A ladder of bounds on the lowest ¹A′, ³A′ and ³A″ levels of LiHeH₂⁵⁺ (regular tetrahedron, R = 1.25 bohr)

Two electrons move in the continuum around fixed nuclei: Li, He, H(1) and H(2) form a regular tetrahedron of edge R, where R = 1.25. In atomic units Ĥ = h₁ + h₂ + 1/r₁₂, with h = −∇²/2 − 3/r_Li − 2/r_He − 1/r_H(1) − 1/r_H(2). Energies omit the nuclear repulsion, 1/1.25 + 2·2/1.25 + 2·3/1.25 + 6/1.25 = 13.6. The point group is Cs, with Li at (−0.33, 0.50, 0), He at (−0.15, −0.74, 0), H(1) at (0.64, 0, 0.63) and H(2) at (0.64, 0, −0.63). In each of the sectors ¹A′ (totally symmetric), ³A′ and ³A″ (transforming like z), the levels are E₀ ≤ E₁ ≤ …, with each multiplet counted once. Enclose E₀.

Bounds are rounded outwards (lower ones and ρ down, upper ones up). Percentage gaps come from the printed numbers.

The simplest bound unites the centres. With the hydrogen-like g_A = −∇²/2 − 7/r_A, h = (3/7)g_Li + (2/7)g_He + (1/7)g_H(1) + (1/7)g_H(2), so dropping the repulsion and filling each g's shells gives at least −49 for singlets (1s²) and −30.625 for triplets (1s 2s). The states of h below −1.19 are counted by the eigenvalues above 1 of its Birman–Schwinger kernel. Expanding that in 2024 Sturmians, with a bound on the rest, shows that eigenvalue number 30 is at most 0.952, so there are only 29: 19×a′ + 10×a″. Gaussian orbitals |i⟩ approximate those, and 5×a′ + 2×a″ more allow for correlation. Bounds on their residuals prove h ≥ Σ eᵢ|i⟩⟨i| − 1.19(1 − P), where P projects on all 36. These are the main ones used below, with their radius about the centre of charge, their mean inverse distance from each kind of centre (which shows where they sit) and their e:

orbital | √⟨r²⟩ | ⟨1/r_Li⟩ | ⟨1/r_He⟩ | ⟨1/r_H(1)⟩ | e
1a′ | 0.753 | 2.78 | 0.96 | 0.87 | −7.869
2a′ | 0.966 | 1.25 | 1.95 | 0.89 | −5.695
3a′ | 1.15 | 0.92 | 1.00 | 1.14 | −4.427
1a″ | 1.21 | 0.92 | 0.82 | 1.03 | −4.149
4a′ | 1.7 | 0.89 | 0.63 | 0.59 | −3.169
5a′ | 1.5 | 0.90 | 0.94 | 0.67 | −2.926
2a″ | 1.7 | 0.77 | 0.62 | 0.75 | −2.645
3a″ | 1.8 | 0.62 | 0.72 | 0.66 | −2.522
4a″ | 2.5 | 0.51 | 0.47 | 0.52 | −2.079

¹A′ has 24·25/2 (a′⊗a′) + 12·13/2 (a″⊗a″) = 378 configurations. ³A′ has 24·23/2 (a′⊗a′) + 12·11/2 (a″⊗a″) = 342 configurations. ³A″ has 24·12 (a′⊗a″) = 288 configurations. Without repulsion a configuration has its bare energy, the sum of its e. A state with an electron outside P is only known to lie above −7.869 − 1.19 = −9.059, a ceiling on every bound from these orbitals. Bazley's projection restores part of the repulsion: by Cauchy–Schwarz, 1/r₁₂ is at least the operator that is (Q r₁₂ Q)⁻¹ on a set Q of configurations and 0 elsewhere, so that replacement lowers every level.

Alone in Q, a configuration is lifted by 1/⟨r₁₂⟩, which is less than its true ⟨1/r₁₂⟩, while the others stay at their bare energies. The lowest few are:

sector | configuration | bare | ⟨r₁₂⟩ | bare + 1/⟨r₁₂⟩ | ⟨1/r₁₂⟩
¹A′ | (1a′)² | −7.869 − 7.869 = −15.738 | 0.7922 | −14.48 | 1.73
¹A′ | 1a′ 2a′ | −7.869 − 5.695 = −13.564 | 1.099 | −12.65 | 1.28
¹A′ | 1a′ 3a′ | −7.869 − 4.427 = −12.296 | 1.260 | −11.50 | 1.01
¹A′ | (2a′)² | −5.695 − 5.695 = −11.390 | 1.108 | −10.49 | 1.25
³A′ | 1a′ 2a′ | −7.869 − 5.695 = −13.564 | 1.355 | −12.83 | 0.833
³A′ | 1a′ 3a′ | −7.869 − 4.427 = −12.296 | 1.398 | −11.58 | 0.821
³A′ | 1a′ 4a′ | −7.869 − 3.169 = −11.038 | 1.658 | −10.43 | 0.710
³A′ | 1a′ 5a′ | −7.869 − 2.926 = −10.795 | 1.558 | −10.15 | 0.772
³A″ | 1a′ 1a″ | −7.869 − 4.149 = −12.018 | 1.402 | −11.30 | 0.825
³A″ | 1a′ 2a″ | −7.869 − 2.645 = −10.514 | 1.700 | −9.93 | 0.700
³A″ | 1a′ 3a″ | −7.869 − 2.522 = −10.391 | 1.851 | −9.85 | 0.624
³A″ | 1a′ 4a″ | −7.869 − 2.079 = −9.948 | 2.483 | −9.55 | 0.488

With Q made of all configurations of the lowest orbitals (36 s in all), each sector's first two levels are bounded as follows:

orbitals | size of Q in ¹A′ | E₀ ≥ | E₁ ≥ | size of Q in ³A′ | E₀ ≥ | E₁ ≥ | size of Q in ³A″ | E₀ ≥ | E₁ ≥
1 | 1 | −14.476 | −13.564 | 0 | −13.564 | −12.296 | 0 | −12.018 | −10.514
2 | 3 | −14.431 | −12.571 | 1 | −12.826 | −12.296 | 0 | −12.018 | −10.514
3 | 6 | −14.422 | −12.565 | 3 | −12.826 | −11.581 | 0 | −12.018 | −10.514
4 | 7 | −14.418 | −12.564 | 3 | −12.826 | −11.581 | 3 | −11.305 | −10.514
6 | 16 | −14.388 | −12.541 | 10 | −12.806 | −11.570 | 5 | −11.296 | −10.514
9 | 27 | −14.383 | −12.525 | 18 | −12.800 | −11.563 | 18 | −11.285 | −9.948
13 | 55 | −14.374 | −12.511 | 42 | −12.795 | −11.548 | 36 | −11.270 | −9.914
29 | 245 | −14.361 | −12.494 | 216 | −12.787 | −11.539 | 190 | −11.261 | −9.893
32 | 308 | −14.327 | −12.465 | 276 | −12.772 | −11.530 | 220 | −11.257 | −9.893
36 | 378 | −14.287 | −12.417 | 342 | −12.762 | −11.525 | 288 | −11.249 | −9.873

For a normalized ψ of K symmetrized correlated Gaussians, λ = ⟨Ĥ⟩ is an upper bound and r = (Ĥ − λ)ψ is the residual. If λ < ρ ≤ E₁, then (Ĥ − E₀)(Ĥ − ρ) ≥ 0, which gives Temple's E₀ ≥ λ − ‖r‖²/(ρ − λ). Even with half its kinetic energy, h is certified to stay above −13.2. So with T the electrons' kinetic energy and any s > 0, Ĥ + c ≥ (T + s)/2 for c = 26.4 + s/2. Dividing the product by Ĥ + c discounts the residual's short wavelengths, and gives the weighted bound E₀ ≥ λ − μ(ρ + c)/(ρ − λ) for a certified μ ≥ 2⟨r|(T + s)⁻¹|r⟩. Both norms are rounded up far enough to cover the rounding of λ.

¹A′ has ρ = −12.417, s = 5 and c = 28.9:

K | λ | ‖r‖² | μ | Temple's bound | weighted bound | seconds
4 | −14.036 | 24.0 | 0.228 | −28.9 | −16.358 | 0.3
8 | −14.126 | 17.4 | 0.0985 | −24.4 | −15.077 | 0.7
16 | −14.164 | 10.7 | 0.0237 | −20.29 | −14.388 | 1.3
32 | −14.1734 | 4.83 | 0.00424 | −16.93 | −14.2132 | 2.7
64 | −14.17486 | 2.00 | 0.000608 | −15.32 | −14.18057 | 7.7
128 | −14.175076 | 0.990 | 7.84×10⁻⁵ | −14.739 | −14.175812 | 25
256 | −14.1751036 | 0.356 | 9.13×10⁻⁶ | −14.378 | −14.1751892 | 97

In the last row ρ − λ = 1.7581036, so the weighted bound subtracts 9.13×10⁻⁶·16.483/1.7581036 ≤ 0.0000856.

³A′ has ρ = −11.525, s = 5 and c = 28.9:

K | λ | ‖r‖² | μ | Temple's bound | weighted bound | seconds
4 | −12.609 | 22.3 | 0.207 | −33.2 | −15.927 | 0.3
8 | −12.686 | 20.2 | 0.109 | −30.1 | −14.318 | 0.7
16 | −12.726 | 9.01 | 0.0254 | −20.23 | −13.094 | 1.4
32 | −12.7373 | 5.03 | 0.00551 | −16.89 | −12.8163 | 2.4
64 | −12.7393 | 2.21 | 0.000734 | −14.56 | −12.7499 | 6.7
128 | −12.73957 | 0.815 | 0.000119 | −13.411 | −12.74128 | 21
256 | −12.739609 | 0.470 | 1.32×10⁻⁵ | −13.127 | −12.739798 | 90

In the last row ρ − λ = 1.214609, so the weighted bound subtracts 1.32×10⁻⁵·17.375/1.214609 ≤ 0.000189.

³A″ has ρ = −9.873, s = 5 and c = 28.9:

K | λ | ‖r‖² | μ | Temple's bound | weighted bound | seconds
4 | −11.113 | 15.4 | 0.150 | −23.6 | −13.415 | 0.2
8 | −11.180 | 10.6 | 0.0627 | −19.30 | −12.093 | 0.5
16 | −11.208 | 6.35 | 0.0179 | −15.97 | −11.464 | 1.1
32 | −11.2159 | 2.86 | 0.00384 | −13.35 | −11.2704 | 3.0
64 | −11.2173 | 1.42 | 0.00101 | −12.28 | −11.2316 | 7.6
128 | −11.21766 | 0.662 | 0.000148 | −11.710 | −11.21976 | 23
256 | −11.217709 | 0.287 | 3.37×10⁻⁵ | −11.432 | −11.218186 | 84

In the last row ρ − λ = 1.344709, so the weighted bound subtracts 3.37×10⁻⁵·19.027/1.344709 ≤ 0.000477.

Here are the lower bounds together. In brackets is each one's gap to the best upper bound, relative to the ionization energy (the ion's ground energy, from a separate trial function, less this level's upper bound: −7.864 + 14.175 = 6.311 for ¹A′, −7.864 + 12.739 = 4.875 for ³A′, −7.864 + 11.217 = 3.353 for ³A″).

method | ¹A′ | ³A′ | ³A″
united centres | −49 (552%) | −30.625 (367%) | −30.625 (579%)
bare | −15.738 (25%) | −13.564 (17%) | −12.018 (24%)
Bazley, one configuration | −14.476 (4.8%) | −12.826 (1.8%) | −11.305 (2.6%)
Bazley, 36 orbitals | −14.287 (1.8%) | −12.762 (0.46%) | −11.249 (0.93%)
Temple | −14.378 (3.2%) | −13.127 (7.9%) | −11.432 (6.4%)
weighted | −14.1751892 (0.0014%) | −12.739798 (0.0039%) | −11.218186 (0.014%)
E₀ ∈ | [−14.1751892, −14.1751036] | [−12.739798, −12.739609] | [−11.218186, −11.217709]

³A′ − ¹A′ is in [1.4353056, 1.4355802], and the first row whose bound on ³A′ proves that order is "bare". ³A″ − ¹A′ is in [2.9569176, 2.9574802], and the first row whose bound on ³A″ proves that order is "bare". Adding 13.6 for the centres puts ¹A′ above −0.576, at least 6.646 above separated ground-state Li⁺ + He²⁺ + H⁺ + H⁺ (at most −(3 − 5/16)² ≤ −7.222, by a screened 1s² trial function). Adding 13.6 for the centres puts ³A′ above 0.860, at least 7.360 above separated ground-state Li²⁺ + He⁺ + H⁺ + H⁺ (−9/2 − 2 = −6.5). The lowest triplet is ³A′, as the same methods give ³A″ ≥ −11.218186. The last trial functions have these means, which are not bounds (Σ runs over the electrons, and equivalent centres are averaged):

state | kinetic energy | r₁₂ | 1/r₁₂ | Σ1/r_Li | Σ1/r_He | Σ1/r_H(1)
¹A′ | 6.697 | 0.960 | 1.385 | 4.808 | 2.125 | 1.791
³A′ | 7.590 | 1.41 | 0.796 | 3.955 | 2.887 | 1.744
³A″ | 6.040 | 1.50 | 0.765 | 3.577 | 1.761 | 1.886